Energy bounds for the spin-½ XXZ chain with correlated random bonds

An infinite chain has spins Sₙ of length ½ (ħ = 1). A bond of type A adds SˣₙSˣₙ₊₁ + SʸₙSʸₙ₊₁ + 0.5 SᶻₙSᶻₙ₊₁ to H, and one of type B adds −(SˣₙSˣₙ₊₁ + SʸₙSʸₙ₊₁) − 0.5 SᶻₙSᶻₙ₊₁. The letters form a Markov chain: A follows A with probability 3/4, and follows B with probability 1. Bound the ground-state energy per site, e.

Bounds are rounded outwards (lower ones down, upper ones up). Gaps and percentages come from the printed numbers.

A and B have frequencies 4/5 and 1/5. Share each term equally among the windows of three spins that hold it. H is the sum of the windows' operators, so e is at least the mean of their lowest levels.

bonds | frequency | operator | lowest level
AA | 3/5 | 0.5 (Sˣ₁Sˣ₂ + Sʸ₁Sʸ₂) + 0.25 Sᶻ₁Sᶻ₂ + 0.5 (Sˣ₂Sˣ₃ + Sʸ₂Sʸ₃) + 0.25 Sᶻ₂Sᶻ₃ | −(1 + √33)/16 ≈ −0.42154
AB | 1/5 | 0.5 (Sˣ₁Sˣ₂ + Sʸ₁Sʸ₂) + 0.25 Sᶻ₁Sᶻ₂ − 0.5 (Sˣ₂Sˣ₃ + Sʸ₂Sʸ₃) − 0.25 Sᶻ₂Sᶻ₃ | −0.375
BA | 1/5 | −0.5 (Sˣ₁Sˣ₂ + Sʸ₁Sʸ₂) − 0.25 Sᶻ₁Sᶻ₂ + 0.5 (Sˣ₂Sˣ₃ + Sʸ₂Sʸ₃) + 0.25 Sᶻ₂Sᶻ₃ | −0.375

So e ≥ −0.4030.

From above, cut the chain into blocks in symmetrized ground states, so that cut bonds average to zero. For example, open blocks have ground energies −0.625 for A, −0.375 for B, −1.356 for AAA, −1.152 for AAB, −1.325 for ABA and −1.001 for BAB. Cuts chosen from left to right, each after seeing the bonds of the longest allowed block and the next bond, give e ≤ −0.287 for blocks of up to 2 spins, −0.321 for 4, −0.334 for 6, −0.340 for 8 and −0.345 for 10.

In the optimized lower bounds below, each window may pass to the next any operator on their common spins, which can beat the shares printed above. A gap is the distance to −0.345, as a fraction of |e| ≈ 0.345.

spins | words | equal shares | gap | optimized | gap | time
3 | 3 | −0.4030 | 17% | −0.4030 | 17% | 0.1 s
4 | 5 | −0.424 | 23% | −0.399 | 16% | 0.3 s
5 | 8 | −0.389 | 13% | −0.377 | 9.3% | 0.9 s
6 | 13 | −0.396 | 15% | −0.376 | 9.0% | 3 s

Hence −0.376 ≤ e ≤ −0.345. The lower bound comes from the optimized windows of six spins in this table, by a separate certificate that is not printed. As an uncertified estimate, a matrix-product state on a typical sample of 1500 bonds has −0.360 per site, which suggests that roughly 48% of this gap is the upper bound's.